Bosons with frustrated hopping on the cross-linked ladder at filling 1/4

Each site of the infinite cross-linked ladder (two legs, with both diagonals in every square) holds any number of bosons, n = b†b. A site has 2 leg bonds, 1 rung bond and 2 diagonal bonds.
H = Σ_leg K_ij + Σ_rung K_ij + 3 Σ_diagonal K_ij + Σ u_i, with K_ij = b_i†b_j + h.c. and u = 8n(n − 1).
Bound e, the lowest energy per site at mean density ⟨n⟩ = 1/4.

Bounds and percentage ranges are rounded outwards (lower ends down, upper ends up). Gaps and other percentages come from the printed numbers.

Anderson's bound writes H as a sum of overlapping cluster Hamiltonians h, each at least its lowest level. A chemical potential handles the density: replacing u by v = u + 9n shifts e by 2.25. Each h conserves N = Σ n, so small N can be diagonalized (levels at or near the minimum are rounded down, to certified floors). For the tail of large N, h is bounded by a sum of one-site floors, since ±K_ij ≤ n_i + n_j.
A leg bond has h = K₁₂ + (1/9)(v₁ + v₂). On |0, 2⟩, |1, 1⟩, |2, 0⟩ it is [34/9, √2, 0; √2, 2, √2; 0, √2, 34/9]. For N = 0…2 the lowest levels are 0, −0.0001, 0.7. For whole n the floor is (8/9)n² − (8/9)n ≥ 0 on each end, so h ≥ 0 for all N.
A rung bond has the same h as a leg bond.
A diagonal bond has 3 times the h of a leg bond.
So e ≥ −2.25 − 0.0001 + 1/2 × (−0.0001) − 0.0003 ≥ −2.251.

For the star of bonds around a site, let h be 0.52u + 3.9n at the centre, plus the mean of 0.15u + 0.69n + K over its 2 leg neighbours, plus 0.07u + 0.35n + 0.5K for its rung neighbour, plus the mean of 0.26u + 2.52n + 3K over its 2 diagonal neighbours. For N = 0…7 the lowest levels are 0, −0.2675, −0.2679, −0.089, 0.274, 0.897, 1.837, 3.043. For whole n the floor is 4.16n² − 4.76n ≥ n − 1.6 on the centre, 0.6n² − 0.755n ≥ n − 1.155 on each of 2 tips, 0.56n² − 0.71n ≥ n − 1.18 on one tip and 1.04n² − 1.28n ≥ n − 1.24 on each of 2 tips, so h ≥ N − 7.57, which is at least 0.43 from N = 8 on. The stars add up to H with u replaced by u + 7.46n, so e ≥ −1.865 − 0.2679 ≥ −2.133.

Trial states bound e from above. The best Gutzwiller product of one-site states that was found has probabilities P(0), P(1), … ≈ 0.757, 0.236, 0.007, <0.001, … with |⟨b⟩| = 0.48; its phases are optimized over a 4-site cell. From its unrounded amplitudes, on-site energy 0.1174 and hopping −1.6229 give e ≤ −1.505. Products of clusters of 2 sites, holding 1/2 of the diagonal bonds, give −1.526. Matrix-product states of bond dimension 2, 4, 8 and 12 give −1.547, −1.579, −1.581 and −1.581.

In the table, a cluster's bonds first have equal weights within a class, each with its share of its ends. Then each u, n and bond gets its own weight. The chemical potential is optimized for every entry. Sectors up to the listed N (lower for a row's smaller clusters) are certified one by one. A star's rim is the bonds among its tips. A 4-clique is four mutually bonded sites, and also counts as two triangles on one bond. Gaps from the reweighted bounds to −1.581 are relative to T = 1.65, the size of the hopping energy in the matrix-product state.
clusters | sites | N ≤ | states in the largest sector | e ≥ (equal) | e ≥ (reweighted) | gap | seconds
bonds | 2, 2, 2 | 24 | 25 | −2.251 | −2.251 | 41% | 0.3
pairs of adjacent bonds of one class + rung bonds | 3, 3, 2 | 4 | 15 | −2.251 | −2.251 | 41% | 0.08
triangles | 3 | 4 | 15 | −1.862 | −1.751 | 10% | 0.05
4-cliques | 4 | 5 | 56 | −1.751 | −1.751 | 10% | 0.03
two triangles on one bond | 4, 4, 4 | 5 | 56 | −1.792 | −1.751 | 10% | 0.2
stars | 6 | 7 | 792 | −2.141 | −2.133 | 33% | 0.7
stars with their rims | 6 | 8 | 1287 | −1.670 | −1.663 | 5.0% | 2

Once averaged over the lattice's symmetries, a state has the same ⟨n⟩, ⟨u⟩ and ⟨K⟩ throughout each class, and reweighting exploits that. The optimum of the equally weighted stars with their rims has these uncertified averages:
part | averages | its best share of the class's u or K
α: 2 sites of degree 5 | ⟨n⟩ = 0.27, ⟨u⟩ = 0.037 | 0.58
β: 4 sites of degree 3 | ⟨n⟩ = 0.23, ⟨u⟩ = 0.023 | 0.42
4 leg bonds α–β | ⟨K⟩ = −0.42 | 1.00
1 rung bond α–α | ⟨K⟩ = 0.46 | 0.30
4 diagonal bonds α–β | ⟨K⟩ = −0.49 | 1.00
2 rung bonds β–β | ⟨K⟩ = 0.39 | 0.70
After reweighting, ⟨u⟩ = 0.030 on sites, ⟨K⟩ = −0.42 on leg bonds, ⟨K⟩ = 0.42 on rung bonds and ⟨K⟩ = −0.49 on diagonal bonds. Leaving the weights of n, of u or of the bonds unoptimized gives −1.665, −1.663 or −1.663. With all weights free, also making equivalent sites agree on every P(n) up to n = 4 adds nothing visible. At the reweighted optimum (−1.663) the 6-site cluster has N = 1 and 2 with weights 0.50 and 0.50, and P(n) ≈ 0.752, 0.246, 0.002, <0.001, … on a site of degree 5, against 0.754, 0.242, 0.004, <0.001, … in the matrix-product state. Thus −1.663 ≤ e ≤ −1.581, and the Gutzwiller bound is too high by 4.6% to 9.6% of T.

With the hopping scaled by s, using reweighted stars with their rims:
s | e ≥ | Gutzwiller e ≤ | its largest |⟨b⟩|
1/4 | −0.409 | −0.344 | 0.45
1/2 | −0.823 | −0.715 | 0.47
3/4 | −1.241 | −1.104 | 0.48
5/4 | −2.087 (limited by the tail) | −1.914 | 0.49
3/2 | −2.514 | −2.329 | 0.49
2 | −3.372 | −3.171 | 0.49
As e is concave in s, the true hopping energy at s = 1 is at least (−3.372 + 1.581)/1 = −1.791 and at most (−1.581 + 0.409)/0.75 < −1.562.